A rank-one comparison for the transverse-field Ising model on a graph of six sites and seven bonds

Each site has a spin ½ with Pauli matrices X, Y, Z, and a string is a product of these. Enclose the lowest eigenvalue E₀ of
  (a) H = −2Z₁Z₂ − 2Z₂Z₃ − 2Z₃Z₄ − 2Z₃Z₅ − 2Z₄Z₅ − 2Z₄Z₆ − 2Z₅Z₆ − 3X₁ − 3X₂ − 3X₃ − 3X₄ − 3X₅ − 3X₆
  (b) H = Z₁Z₂ + 2Z₂Z₃ + Z₃Z₄ + Z₃Z₅ + Z₄Z₅ + Z₄Z₆ + Z₅Z₆ − 2X₁ − 2X₂ − 3X₃ − 3X₄ − 3X₅ − 2X₆
  (c) H = Z₁Z₂ + 2Z₂Z₃ + Z₃Z₄ + Z₃Z₅ + Z₄Z₅ + 2Z₄Z₆ + 2Z₅Z₆ − 3X₁ − 3X₂ − 4X₃ − 3X₄ − 3X₅ − 4X₆

Bounds, including intermediate ones, are rounded outwards (lower ones down, upper ones up). Percentages come from the rounded numbers as printed.

(a) Write H = T + V, with T the field. Flipping all spins changes neither. In the Z basis and in binary order from all up, with the first spin kept up, V = −14, −6, −2, −2, −2, −2, 2, −6, −2, 6, 2, 2, 2, 2, −2, −10, −6, 2, 6, 6, 6, 6, 10, 2, −2, 6, 2, 2, 2, 2, −2, −10. Adding the two minima gives E₀ ≥ −18 − 14 = −32.

By Perron–Frobenius the ground state is even under that flip, and an even excitation of T's ground state φ reverses at least two X's. In the even sector, T's lowest level is −18 and its next is Δ = 2(3 + 3) = 12 higher, so there T ≥ −6 − 12|φ⟩⟨φ|. With D = V + 15.91, this gives H + 21.91 ≥ D − Δ|φ⟩⟨φ|. As D is positive, the right side is nonnegative just when ⟨φ|D⁻¹|φ⟩ ≤ 1/Δ, and φ weights all configurations equally. Counting equal values of V together, 32⟨φ|D⁻¹|φ⟩ is
  1/1.91 + 2/5.91 + 3/9.91 + 8/13.91 + 11/17.91 + 6/21.91 + 1/25.91 ≤ 2.6665 ≤ 32/12,
which proves E₀ ≥ −21.91.

For an upper bound, take these blocks side by side (unnormalized, with Z = 1 on ↑):
  5|↑↑⟩ + 2|↑↓⟩ + 3|↓↑⟩ + 2|↓↓⟩ on sites 1 and 2, with ⟨X₁⟩ = 19/21, ⟨X₂⟩ = 16/21, ⟨Z₂⟩ = 13/21, ⟨Z₁Z₂⟩ = 8/21
  7|↑↑⟩ + 2|↑↓⟩ + 2|↓↑⟩ + |↓↓⟩ on sites 3 and 5, with ⟨X₃⟩ = ⟨X₅⟩ = 16/29, ⟨Z₃⟩ = ⟨Z₅⟩ = 24/29, ⟨Z₃Z₅⟩ = 21/29
  7|↑↑⟩ + 3|↑↓⟩ + 2|↓↑⟩ + |↓↓⟩ on sites 4 and 6, with ⟨X₄⟩ = 34/63, ⟨Z₄⟩ = 53/63, ⟨X₆⟩ = 46/63, ⟨Z₆⟩ = 43/63, ⟨Z₄Z₆⟩ = 37/63
A term's mean is the product of its parts' means in the blocks. This gives ⟨H⟩ = −2·(8/21) − 2·(13/21)·(24/29) − 2·(24/29)·(53/63) − 2·(21/29) − 2·(53/63)·(24/29) − 2·(37/63) − 2·(24/29)·(43/63) − 3·(19/21) − 3·(16/21) − 3·(16/29) − 3·(34/63) − 3·(16/29) − 3·(46/63) ≤ −20.4438.

Hence −21.91 ≤ E₀ ≤ −20.4438, a gap of 60% of the trial energy's depth below the lowest level of the field alone (at −18). Numerically (uncertified) E₀ ≈ −21.2239, so the upper bound has 53% of the slack.

(b) Now V = 8, 4, 2, 2, 2, 2, 0, 4, 0, −4, −2, −2, −2, −2, 0, 4, 2, −2, −4, −4, −4, −4, −6, −2, 2, −2, 0, 0, 0, 0, 2, 6. Adding the two minima gives E₀ ≥ −15 − 6 = −21.

In the even sector, T's lowest level is −15 and its next is Δ = 2(2 + 2) = 8 higher, so there T ≥ −7 − 8|φ⟩⟨φ|. With D = V + 9.18, this gives H + 16.18 ≥ D − Δ|φ⟩⟨φ|. Then 32⟨φ|D⁻¹|φ⟩ is
  1/3.18 + 5/5.18 + 7/7.18 + 7/9.18 + 7/11.18 + 3/13.18 + 1/15.18 + 1/17.18 ≤ 3.9950 ≤ 32/8,
which proves E₀ ≥ −16.18.

For an upper bound, take these blocks side by side:
  2|↑↑↑⟩ + 3|↑↑↓⟩ + 4|↑↓↑⟩ + 3|↑↓↓⟩ + 3|↓↑↑⟩ + 4|↓↑↓⟩ + 3|↓↓↑⟩ + 2|↓↓↓⟩ on sites 1, 2 and 3, with ⟨X₁⟩ = ⟨X₃⟩ = 18/19, ⟨X₂⟩ = 17/19, ⟨Z₃⟩ = 0, ⟨Z₁Z₂⟩ = ⟨Z₂Z₃⟩ = −6/19
  2|↑↑↑⟩ + 3|↑↑↓⟩ + 3|↑↓↑⟩ + 3|↑↓↓⟩ + 3|↓↑↑⟩ + 3|↓↑↓⟩ + 3|↓↓↑⟩ + 2|↓↓↓⟩ on sites 4, 5 and 6, with ⟨X₄⟩ = ⟨X₅⟩ = ⟨X₆⟩ = 30/31, ⟨Z₄⟩ = ⟨Z₅⟩ = 0, ⟨Z₄Z₅⟩ = ⟨Z₄Z₆⟩ = ⟨Z₅Z₆⟩ = −5/31
This gives ⟨H⟩ = −6/19 + 2·(−6/19) − 5/31 − 5/31 − 5/31 − 2·(18/19) − 2·(17/19) − 3·(18/19) − 3·(30/31) − 3·(30/31) − 2·(30/31) = −9247/589 ≤ −15.6994.

Hence −16.18 ≤ E₀ ≤ −15.6994, a gap of 69% of the trial energy's depth below the lowest level of the field alone (at −15). Numerically E₀ ≈ −15.9041, so the lower bound has 57% of the slack.

(c) Now V = 10, 2, 2, 2, 2, 2, −2, 6, 2, −6, −2, −2, −2, −2, −2, 6, 4, −4, −4, −4, −4, −4, −8, 0, 4, −4, 0, 0, 0, 0, 0, 8. Adding the two minima gives E₀ ≥ −20 − 8 = −28.

In the even sector, T's lowest level is −20 and its next is Δ = 2(3 + 3) = 12 higher, so there T ≥ −8 − 12|φ⟩⟨φ|. With D = V + 13.25, this gives H + 21.25 ≥ D − Δ|φ⟩⟨φ|. Then 32⟨φ|D⁻¹|φ⟩ is
  1/5.25 + 1/7.25 + 6/9.25 + 6/11.25 + 6/13.25 + 6/15.25 + 2/17.25 + 2/19.25 + 1/21.25 + 1/23.25 ≤ 2.6666 ≤ 32/12,
which proves E₀ ≥ −21.25.

For an upper bound, take these blocks side by side:
  3|↑↑↑⟩ + 4|↑↑↓⟩ + 5|↑↓↑⟩ + 4|↑↓↓⟩ + 4|↓↑↑⟩ + 5|↓↑↓⟩ + 4|↓↓↑⟩ + 3|↓↓↓⟩ on sites 1, 2 and 3, with ⟨X₁⟩ = ⟨X₃⟩ = 32/33, ⟨X₂⟩ = 31/33, ⟨Z₃⟩ = 0, ⟨Z₁Z₂⟩ = ⟨Z₂Z₃⟩ = −8/33
  3|↑↑↑⟩ + 5|↑↑↓⟩ + 4|↑↓↑⟩ + 4|↑↓↓⟩ + 4|↓↑↑⟩ + 4|↓↑↓⟩ + 5|↓↓↑⟩ + 3|↓↓↓⟩ on sites 4, 5 and 6, with ⟨X₄⟩ = ⟨X₅⟩ = 32/33, ⟨Z₄⟩ = ⟨Z₅⟩ = 0, ⟨X₆⟩ = 31/33, ⟨Z₄Z₅⟩ = 1/33, ⟨Z₄Z₆⟩ = ⟨Z₅Z₆⟩ = −8/33
This gives ⟨H⟩ = −8/33 + 2·(−8/33) + 1/33 + 2·(−8/33) + 2·(−8/33) − 3·(32/33) − 3·(31/33) − 4·(32/33) − 3·(32/33) − 3·(32/33) − 4·(31/33) = −688/33 ≤ −20.8484.

Hence −21.25 ≤ E₀ ≤ −20.8484, a gap of 47% of the trial energy's depth below the lowest level of the field alone (at −20). Numerically E₀ ≈ −21.0462, so the lower bound has 51% of the slack.